18 spin-polarized electrons on Haldane's sphere at 2l = 34 with Coulomb repulsion in the n = 1 level

N = 18 spin-polarized electrons share the 35 orbitals of one Landau level on a sphere, a finite shell with l = 17. That is one flux quantum above the value 2l = 2 N − 3 of the Moore–Read ν = 1/2 state. With n_m the number of pairs of angular momentum 2l − m (m odd), and Haldane's pseudopotentials V_m as coefficients,
H = 0.4492 n₁ + 0.3484 n₃ + 0.2604 n₅ + 0.2204 n₇ + 0.1963 n₉ + 0.1799 n₁₁ + 0.1681 n₁₃ + 0.1591 n₁₅ + 0.1521 n₁₇ + 0.1466 n₁₉ + 0.1422 n₂₁ + 0.1387 n₂₃ + 0.136 n₂₅ + 0.1339 n₂₇ + 0.1324 n₂₉ + 0.1313 n₃₁ + 0.1308 n₃₃.
These are the rounded values for 1/r (in units of e²/εℓ) in the n = 1 Landau level, with r the chord in magnetic lengths ℓ and radius √16. There is no neutralizing background. Bound the ground-state energy E.

Bounds are rounded outwards (lower ones down, upper ones up), and the certificate's constant down. Gaps come from the printed numbers, and the shares of the excess are rounded to sum to 100%.

The 17 numbers n_m ≥ 0 sum to 153. Spread evenly over the pair states they give 34.891, the mean energy of all 4.5×10⁹ states. The occupations 11000000111111111100000000011111100 of the L_z orbitals give E ≤ 33.731. An unrestricted determinant (0.7 s) gives E ≤ 33.675. Gaps to the best upper bound are given as shares of the 1.216 gained below that mean.

Minimizing ⟨H⟩ over mean n_m, under conditions that every state obeys, bounds E from below. The rank-k density multipole has the square G_k = 18 + 2 Σ R_k(m) n_m ≥ 0, where the 6j symbol in R_k(m) = 35(−1)^m{17 17 34−m; 17 17 k} makes it a polynomial in x = (34 − m)(35 − m)/612 − 1: R₁ = x, R₂ = (612 x² + x − 204)/407. The 17 holes form h_m = n_m − (1/35) w_m ≥ 0 pairs in a channel of w_m states, so n₁ ≥ 67/35, n₃ ≥ 9/5, n₅ ≥ 59/35 and so on.
With G₁ alone, the minimum 28.139 has n₉ ≈ 37.47 and n₁₁ ≈ 115.53, where R₁ ≈ 0.062, −0.098 and G₁ = 0. Dually, with rounded multipliers, every V_m ≥ 0.1899 + 0.1024 R₁, and Σ R_k n_m ≥ −9, so E ≥ 153·0.1899 − 9·0.1024 ≥ 28.133.
With G₁ and G₂ alone, the minimum 30.678 has n₅ ≈ 8.68, n₇ ≈ 106.48 and n₃₃ ≈ 37.84, where R₂ ≈ −0.233, −0.417, 0.990 and G₁ = G₂ = 0. Dually, again with rounded multipliers, every V_m ≥ 0.2131 + 0.1488 R₁ + 0.0666 R₂, so E ≥ 153·0.2131 − 9·0.2154 ≥ 30.665.
With G₁, …, G₃ alone, the minimum 32.505 has n₁ ≈ 5.06, n₅ ≈ 75.51, n₁₉ ≈ 61.66 and n₂₁ ≈ 10.77, where R₃ ≈ 0.209, −0.449, 0.353, 0.190 and G₁ = G₂ = G₃ = 0.
With G₁, …, G₄ alone, the minimum 32.946 has n₁ ≈ 10.64, n₅ ≈ 60.50, n₁₅ ≈ 37.18, n₁₇ ≈ 30.72 and n₃₃ ≈ 13.96, where R₄ ≈ −0.100, −0.167, −0.068, −0.287, 0.967 and G₁ = G₂ = G₃ = G₄ = 0.
Each row gives the bound, and the multipole that its minimum violates most, both from unrounded n_m.
conditions | E ≥ | gap | worst multipole | time
G_k, k ≤ 1 | 28.139 | 455% | G₂ = −132 | <1 ms
G_k, k ≤ 2 | 30.678 | 246% | G₃ = −133 | <1 ms
G_k, k ≤ 3 | 32.505 | 96% | G₄ = −68 | 1 ms
G_k, k ≤ 4 | 32.946 | 60% | G₁₇ = −33 | 2 ms
G_k, k ≤ 5 | 32.970 | 58% | G₈ = −27 | 2 ms
G_k, k ≤ 6 | 32.970 | 58% | G₈ = −27 | 2 ms
G_k, k ≤ 8 | 32.976 | 57% | G₉ = −46 | 3 ms
G_k, k ≤ 10 | 33.051 | 51% | G₁₇ = −21 | 4 ms
G_k, k ≤ 12 | 33.054 | 51% | G₁₇ = −16 | 6 ms
G_k, k ≤ 16 | 33.061 | 50% | G₁₇ = −18 | 20 ms
G_k, k ≤ 20 | 33.072 | 50% | G₂₃ = −0.85 | 40 ms
G_k, k ≤ 28 | 33.072 | 50% | all ≥ 0 | 60 ms
all G_k, holes | 33.086 | 48% | all ≥ 0 | 90 ms
Onsager's choice, subtracting the potential's own multipole expansion, gives 31.526 (gap 177%).

A rounded certificate for the full linear program subtracts
0.08947 G₁ + 0.05428 G₂ + 0.02458 G₃ + 0.00656 G₄ + 0.00184 G₇ + 0.00288 G₈ + 0.00232 G₉ + 0.00089 G₁₀ + 0.00026 G₁₅ + 0.00074 G₁₆ + 0.00067 G₁₇ + 0.00027 G₁₈ + 0.00928 h₃ + 0.00077 h₁₃ + 0.00016 h₂₉ + 0.00019 h₃₁
from H, leaving the constant −3.307942 and pair energies ≥ 0.237848. So E ≥ 153·0.237848 − 3.307942 ≥ 33.082. The best trial state's excess of 0.593 over that sits, by unrounded values, in G₂ (23%), h₃ (19%), G₃ (17%), G₁ (14%), G₄ (8%) and G₈ (5%), with the other 14% in smaller terms. The unrounded certificate, which isn't printed, proves the stronger 33.086.

For cubic O, O†O + OO† has no three-body part, so it constrains the n_m too. Its positivity for O = a†a†a† (T1: 47 blocks up to 6×6, 70 ms) gives 33.258 (gap 34%). Adding O = a†a†a (T2: 51 blocks up to 17×17, 0.2 s) gives 33.357 (gap 26%). In all, 33.357 ≤ E ≤ 33.675, with the lower bound from the run with T2, whose own certificate isn't printed.

The mean n_m for m ≤ 19 at each optimum, and the structure factor from all the unrounded n_m (uncertified):
m | x | spread evenly | linear program | + T1, T2 | best trial
1 | 0.83 | 17.23 | 13.60 | 12.49 | 13.14
3 | 0.62 | 16.20 | 1.80 | 10.40 | 13.78
5 | 0.42 | 15.17 | 36.77 | 23.26 | 17.45
7 | 0.24 | 14.14 | 11.56 | 17.60 | 17.89
9 | 0.06 | 13.11 | 17.57 | 13.70 | 14.58
11 | −0.10 | 12.09 | 9.91 | 10.52 | 11.06
13 | −0.25 | 11.06 | 1.23 | 8.50 | 9.32
15 | −0.38 | 10.03 | 7.66 | 8.28 | 8.66
17 | −0.50 | 9.00 | 11.38 | 9.05 | 8.65
19 | −0.61 | 7.97 | 12.58 | 9.40 | 8.70
G_k/18 for k = 1, …, 12, linear program: 0, 0, 0, 0, 2.49, 1.06, 0, 0, 0, 0, 0.97, 2.21.
+ T1, T2: 0.00, 0.03, 0.10, 0.31, 1.69, 0.76, 0.44, 0.35, 0.38, 0.61, 0.84, 0.94.
Best trial: 0.05, 0.14, 0.24, 0.41, 1.37, 0.48, 0.53, 0.54, 0.62, 0.66, 0.63, 0.62.

Adding ⟨H⟩ ≤ 33.675 and extremizing each quantity proves that every ground state has 7.07 ≤ ⟨n₁⟩ ≤ 17.11, 7.33 ≤ ⟨n₃⟩ ≤ 27.06, 0.89 ≤ ⟨G₅⟩ ≤ 36.02 and G₁ ≤ 3.58. As L(L + 1) = 306 G₁, its angular momentum is L ≤ 32, out of a possible 153.